The dipole moment μ_z of ClPO from density matrices under an energy cap

ClPO lies in the yz plane, with z pointing from P to O and Cl on the +y side. It has Cl–P = 2.11 Å, P–O = 1.48 Å and ∠ClPO = 110°. Ĥ is the Coulomb Hamiltonian of 10 electrons (30 more are frozen) in 8 orbitals: 14a′² 3a″² 4a″² 15a′² 16a′² of Hartree–Fock (RHF) in cc-pVDZ, and the 3 virtual combinations closest to the STO-3G space. Its rounded integrals define a finite-basis problem, not the continuum one. Energies are in mEh, with totals counted from E(RHF) = −875.118 Eh. The Fock levels are 14a′ −581 (57% on O), 3a″ −552 (55% on O), 4a″ −476 (81% on Cl), 15a′ −475 (85% on Cl), 16a′ −432 (39% on Cl), 5a″ 93 (70% on P), 17a′ 218 (65% on P) and 18a′ 493 (67% on P). Percentages are uncertified weights of orbitals on atoms and, below, of vectors in excitations i → a of the RHF determinant (only the largest are listed).

ψ is the lowest of 606 ¹A′ states (in Cs), and A is the dipole moment μ_z, Σqz over all charges q, about the centre of nuclear charge (in D). Operators are projected on these states. Enclose ⟨A⟩ in ψ by semidefinite programs over the 583 elements of the one- and two-electron density matrices, given the electron number N, the spin S and an upper bound U on the energy. Bounds are rounded outwards. Widths are taken from the printed bounds; other table entries, intermediate steps and diagnostics use unrounded values.

The one-electron matrix of A has the rounded eigenvalues −6.92, −6.32, −2.85, −0.28, 0.07, 2.54, 3.34, 3.38, and the frozen electrons add 4.80. Filling the unrounded ones from either end with 5 pairs gives A₋ = −27.9 ≤ A ≤ A₊ = 23. Shell by shell, RHF gives 4.795 (frozen electrons) − 2×3.522 (14a′) − 2×3.689 (3a″) + 2×1.422 (4a″) + 2×1.952 (15a′) + 2×0.501 (16a′) ≈ −1.88. Every state has ⟨O†O⟩ ≥ 0 for O ~ aa (D), a†a† (Q) and a†a (G), and ⟨O†O + OO†⟩ ≥ 0 for aaa (T1) and a†aa (T2). For O ~ a†a that keep its spin and spatial symmetry, the eigenstate ψ also obeys 13 Brillouin equations ⟨[Ĥ, O]⟩ = 0 (B) and, being the lowest, stability, ⟨[O†, [Ĥ, O]]⟩ ≥ 0 (St). So ⟨A⟩ lies between the extremes of A over all density matrices that pass these tests and have ⟨Ĥ⟩ ≤ U; no gap is needed. With U = −55.01, from full CI, verified dual solutions give these intervals, whose widths are in units of 0.515, the distance from RHF's −1.876 to the uncertified true −1.361:
conditions | largest block | seconds | energy ≥ | ⟨A⟩ | width
D and occupations ≤ 2 | 21 | 0.36 | −5552 | [−22.9, 21.6] | 86
DQ | 21 | 0.56 | −283 | [−6.3, 6.2] | 24
DQG | 34 | 1.4 | −59.4 | [−2.2, −0.4] | 3.5
DQG + B | 34 | 1.4 | −59.4 | [−1.65, −1.01] | 1.2
DQG + T1 + T2 | 260 | 44 | −55.18 | [−1.53, −1.19] | 0.66
DQG + T1 + T2 + B | 260 | 39 | −55.18 | [−1.42, −1.30] | 0.23

B removes 64% of the DQG width. It cannot raise the energy bound, since the relaxed set is closed under orbital rotations. T1 and T2 take the distance from that bound to U from 4.39 to 0.17, for which a square-root law predicts a width of 1.8×√(0.17/4.39) ≈ 0.35; it is 0.34. Keeping occupations between 0 and 2, DQG + B gives [−1.70, −0.91] without D, [−2.0, −0.8] without Q and [−4.3, 4.6] without G.

On states of this N and S, with the squares O†O sorted by O's spin, the DQG certificates read, with rounded multipliers, A + 2.2 ⪰ 0.0983(U − Ĥ) + squares, whose mean in ψ includes 68% from singlet G, 12% from triplet G and 11% from singlet Q; and −0.4 − A ⪰ 0.0982(U − Ĥ) + squares, whose mean in ψ includes 71% from singlet G, 10% from singlet Q and 9.8% from triplet G. DQG's extreme one-electron density matrices (uncertified) differ most in:
element | of A | at the minimum | in ψ | at the maximum
4a″–5a″ | 1.83 | −0.058 | 0.009 | 0.065
16a′–17a′ | 1.71 | −0.025 | 0.018 | 0.064
3a″–5a″ | 2.13 | 0.032 | 0.072 | 0.117
16a′–18a′ | 1.43 | −0.071 | −0.047 | −0.026
The minimum has |⟨[Ĥ, O]⟩| = 79 for the rotation of 3a″ into 5a″, and a violated doublet T2 condition, led by a†(16a′) a(16a′) a(5a″). The maximum has |⟨[Ĥ, O]⟩| = 88 for the rotation of 3a″ into 5a″, and a violated doublet T2 condition, led by a†(16a′) a(16a′) a(5a″).

Looser caps give these intervals, beside the extremes over genuine states under the same cap:
cap U | all ¹A′ states (uncertified) | DQG | DQG + B | DQG + B + St
none | – | [−27.9, 23.0] | [−26.3, 20.3] | [−12.5, 8.4]
0 (RHF) | [−4.4, 1.7] | [−4.5, 1.9] | [−2.6, 0.1] | [−2.6, 0.1]
−51.5 (CISD) | [−2.1, −0.6] | [−2.5, −0.1] | [−1.75, −0.89] | [−1.75, −0.89]
−55.01 (full CI) | [−1.391, −1.331] | [−2.2, −0.4] | [−1.65, −1.01] | [−1.65, −1.01]

Under the RHF and CISD caps, DQG + B gives a narrower interval than perfect knowledge of which density matrices belong to states would. With no cap, B and St leave 41% of DQG's interval, and B alone 92%. The RHF value, −1.876, is first excluded by DQG + B, and DQG + T1 + T2 + B proves that correlation in this space raises ⟨A⟩ by 0.45 to 0.58 D. ⟨A⟩ is negative, as DQG is the first to prove.